Gap of a valence-bond solid of spin 2

An infinite chain repeats the sites A, B, of spins 2, 2. H = Σhᵢ has P(4) on AB and 2P(2) + 3P(3) + 2P(4) on BA, where P(J) projects two neighbours on total spin J. Bound the bulk gap Δ.

All bounds are rounded outwards (lower ones down, upper ones up). The percentage width comes from the printed bounds, as does the factor after “at least”, which is rounded down.

The ground state Ω has n = 1, 3 spin-½ singlets on AB, BA, which caps J at 3, 1, and is unique by the AKLT argument. With x = Sᵢ·Sᵢ₊₁:
AB: J = 0, 1, 2, 3, 4 has x = −6, −5, −3, 0, 4, so h = (x + 6)(x + 5)(x + 3)x/2520
BA: J = 0, 1, 2, 3, 4 has x = −6, −5, −3, 0, 4, so h = (x + 6)(x + 5)(3x² − 19x + 36)/360

Upper bounds. The single mode ΣuᵢSᵢᶻΩ is orthogonal to Ω. Sᵢᶻ raises a bond's total spin J by at most 1, so the bond costs K|uᵢ − uᵢ₊₁|², with K the product of the top J's probability, the mean squared matrix element and the first penalty. Correlations are ⟨SᵢᶻSⱼᶻ⟩ = (Sᵢ+1)(Sⱼ+1)/3 times −n/(n+2) for each bond between.
bond | J: probability | squared element | K | −n/(n+2)
AB | 0: 1/10, 1: 27/100, 2: 7/20, 3: 7/25 | 3 → 4: 3/7 | 3/25 | −1/3
BA | 0: 2/5, 1: 3/5 | 1 → 2: 7/6 | 7/5 | −3/5
For uᵢ = (−1)ⁱ a cell has energy 152/25 and squared norm 14, so Δ ≤ 76/175. Optimizing a plane wave that alters Ω's matrix-product tensors on 1, 2, 3 sites (10, 62, 202 parameters, 0.2 s) gives Δ ≤ 0.251, 0.217, 0.215 at a phase per cell of 0. On 2 sites, waves with Sᶻ = 0, 1, 2 give 0.217, 0.217, 0.576.

On three sites the penalized spins of the two bonds overlap by 6j symbols. The lowest sectors of h₁ + h₂ with several states in which both bonds can be penalized:
sites | total spin | bond spins | overlaps | least nonzero level
ABA | 2 | 4 × 2,3,4 | [[6√5/35,3√7/70,1/70]] | (E − 2)(700E³ − 4200E² + 7467E − 3528) = 0, E = 0.7478
ABA | 3 | 4 × 2,3,4 | [[3√10/14,√21/14,1/14]] | (E − 2)(28E³ − 168E² + 273E − 72) = 0, E = 0.3253
ABA | 4 | 4 × 2,3,4 | [[√110/14,√77/14,3/14]] | 2
ABA | 5 | 4 × 3,4 | [[√3/2,1/2]] | 4E² − 24E + 33 = 0, E = (6 − √3)/2
BAB has the same least levels as ABA.
Over all sectors, listed or not, the nonzero levels are at least 0.3253 on ABA and BAB. As H² ≥ Σ(hᵢ + hᵢ₊₁)² − Σhᵢ², and h² is at most its largest weight times h, H² ≥ γH holds with γ, set by BA, equal to 0.3253 + 0.3253 − 3, which is not positive.

Lower bounds. Let εₘ be the least nonzero level of m consecutive terms with open ends. Terms more than 1 apart commute, so their products are ≥ 0, and ‖h‖ ≤ 3. Squaring the block and adding its translates, as Knabe did, then gives Δ ≥ (mεₘ − 3)/(m − 1), which no length below makes positive. More flexibly, a semidefinite program makes Σᵢⱼhᵢhⱼ/(m − |i − j|) − γΣhᵢ/m + Y⊗1 − 1⊗Y ≥ 0 on the block, where Y acts on the excited states of m − 1 terms, within each total spin. Over all translates Y cancels and only distant products are missing, so H² ≥ γH and Δ ≥ γ.
m | largest matrix | εₘ ≥ | its total spin and sites | unknowns in Y | γ | seconds
2 | 5 | 0.3253 | 3, ABA | 4 | fails (≈ −0.71) | 0.04
3 | 17 | 0.2882 | 1, BABA | 68 | 0.0879 | 0.2
4 | 70 | 0.2663 | 3, ABABA | 1103 | 0.203 | 1
5 | 295 | 0.2606 | 4, ABABAB | – | not run | 0.4

What mattered at m = 4. Each version of that inequality is limited by a worst block state (uncertified), whose products at distance 0, 1, … add up to about the best γ, in units of its energy. With Y = 0 it has 18, 32, 32, 18% of its energy on successive terms (averaged over degenerate states), whereas Y forces equal shares, on average over where the block starts.
version | % of its energy in the leading parts of h | products by distance | γ
Y = 0 | AB(4): 68, BA(2): 30, BA(3): 2, the rest: <1 | 1.347, −1.531, 0.167, 0.002 | none
no products beyond distance 1 | AB(4): 66, BA(2): 30, BA(3): 4, the rest: <1 | 1.374, −1.533 | none
full | AB(4): 71, BA(2): 27, BA(3): 2, the rest: <1 | 1.304, −1.279, 0.175, 0.004 | 0.203

So 0.203 ≤ Δ ≤ 0.215, a width of 5.6% of the upper bound. The bound from the best explicit u above is too high by a factor of at least 2.0.